⁸⁸Ru in the p3/2–f5/2–p1/2–g9/2 shell model with pairing and quadrupole forces

⁸⁸Ru is modelled as 16 protons and 16 neutrons outside an inert ⁵⁶Ni core, in the finite basis of the orbits 1p3/2, 0f5/2, 1p1/2 and 0g9/2 at ε = 0, 0.8, 1.1 and 3.5 MeV. They interact only through isovector pairing of time-reversed states, with G = 0.3 MeV (so that a J = 0 pair in one orbit gains (j + ½)G), and the force −0.1 MeV·(r₁r₂/b²)² P₂(cos θ₁₂) between distinct nucleons, for oscillator orbitals of length b. Bound the ground-state energy E, the lowest of 3.3×10⁸ levels.

Bounds are rounded outwards (lower ones down, upper ones up). Gaps come from the printed numbers, and each set of other percentages is rounded to sum to 100%, counting any unlisted rest.

Some diagonal elements of the interaction V, in MeV:
p1/2–p1/2, J = 0, 1: −0.30, 0
p1/2–g9/2, J = 4, 5: 0, 0 (T = 0) and 0, 0 (T = 1)
g9/2–g9/2, J = 0…9: −2.23, −0.64, −0.48, −0.26, −0.01, 0.21, 0.36, 0.36, 0.13, −0.40
Between J = 0 pairs in p3/2, f5/2, p1/2, g9/2, V ≈ [−1.00, −0.83, −1.00, −0.95; −0.83, −1.36, −1.00, −1.16; −1.00, −1.00, −0.30, −0.67; −0.95, −1.16, −0.67, −2.23].

Average over all determinants of protons (p3/2)⁴ (f5/2)⁶ (p1/2)² (g9/2)⁴, neutrons (p3/2)⁴ (f5/2)⁶ (p1/2)² (g9/2)⁴. Pair counts times means of the unrounded V, isospin 0 then 1, are 10·(−0.0810) + 18·0.0350 for p3/2–p3/2, 24·(−0.0200) + 72·0.0200 for p3/2–f5/2, 8·(−0.2025) + 24·0.2025 for p3/2–p1/2, 21·(−0.0661) + 45·0.0326 for f5/2–f5/2, 12·(−0.1400) + 36·0.1400 for f5/2–p1/2, 3·0 + 3·(−0.3000) for p1/2–p1/2 and 8.8·(−0.0667) + 19.2·0.0481 for g9/2–g9/2, with a mean of 0 for the other 192 pairs. With Σε = 42, this centroid gives E ≤ 48.90.

H is the sum over 496 pairs of V + (ε₁ + ε₂)/31, whose lowest eigenvalues, with their (J, T), are at least −4.080 (0⁺, 1), −1.003 (1⁺, 0), −0.810 (1⁺, 0) and −0.730 (0⁺, 1). So E ≥ 496·(−4.080) ≥ −2023.68.

Minimizing ⟨H⟩ over two-body density matrices that obey necessary conditions gives a lower bound. Coupled to good angular momentum, the matrix has 133 entries. D, Q and G require ⟨O†O⟩ ≥ 0 for O = aa, a†a† and a†a, and T1 and T2 require ⟨O†O + OO†⟩ ≥ 0 for a†a†a† and a†a†a, in blocks labelled by the rank, parity and isospin of O. Where a row's optimum clearly violates a block not yet imposed, one is named.
conditions | blocks, largest size | E ≥ | gap | violated eigenvalue | time
D | 26, 6 | −2023.66 | 20543% | G(1⁺, 0): −32 | 50 ms
DQ | 52, 6 | −211.64 | 2495% | G(1⁺, 0): −3.6 | 0.1 s
DG | 58, 9 | 1.01 | 377% | Q(2⁺, 1): −0.26 | 0.2 s
DQG | 84, 9 | 20.44 | 183% | T2(9/2⁺, 1/2): −0.16 | 0.2 s
+T1 | 130, 34 | 20.44 | 183% | T2(9/2⁺, 1/2): −0.16 | 0.9 s
+T2 | 181, 102 | 29.61 | 92% | – | 8 s
From above, Hartree–Fock (0.4 s) gives 38.86. So 29.61 ≤ E ≤ 38.86 MeV, with the lower bound from the +T2 row, whose own certificate isn't printed. Gaps to that upper bound are shares of 10.04 MeV, the trial state's gain below the centroid, and include that state's own error.

In the trial state, the DQG certificate's squares make up its gap of 18.42 MeV (G 60%, Q 40%). Of its 32 G blocks, these matter most. Listed, from unrounded values, are the lowest eigenvalue at the DQ optimum, the MeV lost if the block is dropped, its squares' value in the trial state, and the main transitions in its leading square.
block | eigenvalue | loss | value | transitions
(0⁺, 1) | 1.11 | 4.8 | 0.01 | 44% g9/2→g9/2, 28% f5/2→f5/2, 21% p3/2→p3/2
(1⁺, 0) | −3.61 | 4.0 | 1.95 | 42% p3/2→p3/2, 24% f5/2→f5/2, 13% g9/2→g9/2
(3⁺, 0) | −2.93 | 1.5 | 2.22 | 85% g9/2→g9/2, 5% p3/2→p3/2
(1⁺, 1) | −0.96 | 1.2 | 0.67 | 30% f5/2→p3/2, 25% p3/2→f5/2, 21% f5/2→f5/2
(4⁻, 0) | −3.23 | 0.87 | 0.91 | 31% g9/2→p1/2, 24% g9/2→p3/2, 24% p1/2→g9/2
(5⁻, 0) | −3.23 | 0.78 | 0.87 | 32% g9/2→p1/2, 25% g9/2→f5/2, 25% p1/2→g9/2
(3⁻, 0) | −2.63 | 0.62 | 0.56 | 68% g9/2→p3/2, 24% g9/2→f5/2, 6% p3/2→g9/2
(7⁺, 0) | −2.89 | 0.49 | 1.23 | 100% g9/2→g9/2

The orbits' occupations (uncertified), and the number of pairs in the fullest J = 0 isotriplet, with I the total spin:
optimum | p3/2 | f5/2 | p1/2 | g9/2 | pairs | ⟨I²⟩
DQ | 6.08 | 9.14 | 2.55 | 14.23 | 67.33 | −1762.4
DQG | 6.87 | 10.13 | 2.27 | 12.72 | 5.97 | 0.0
+T1 | 6.87 | 10.13 | 2.27 | 12.73 | 5.97 | 0.0
+T2 | 7.04 | 10.31 | 2.32 | 12.34 | 4.83 | 8.4
Hartree–Fock | 7.17 | 10.60 | 2.22 | 12.00 | 2.59 | 55.3

With ⟨H⟩ ≤ 38.86 added, the last rung proves that the lowest state has, on average, 3.72 to 8.00 nucleons in p3/2, 6.24 to 12.00 in f5/2, 0.07 to 4.00 in p1/2 and 8.05 to 16.34 in g9/2.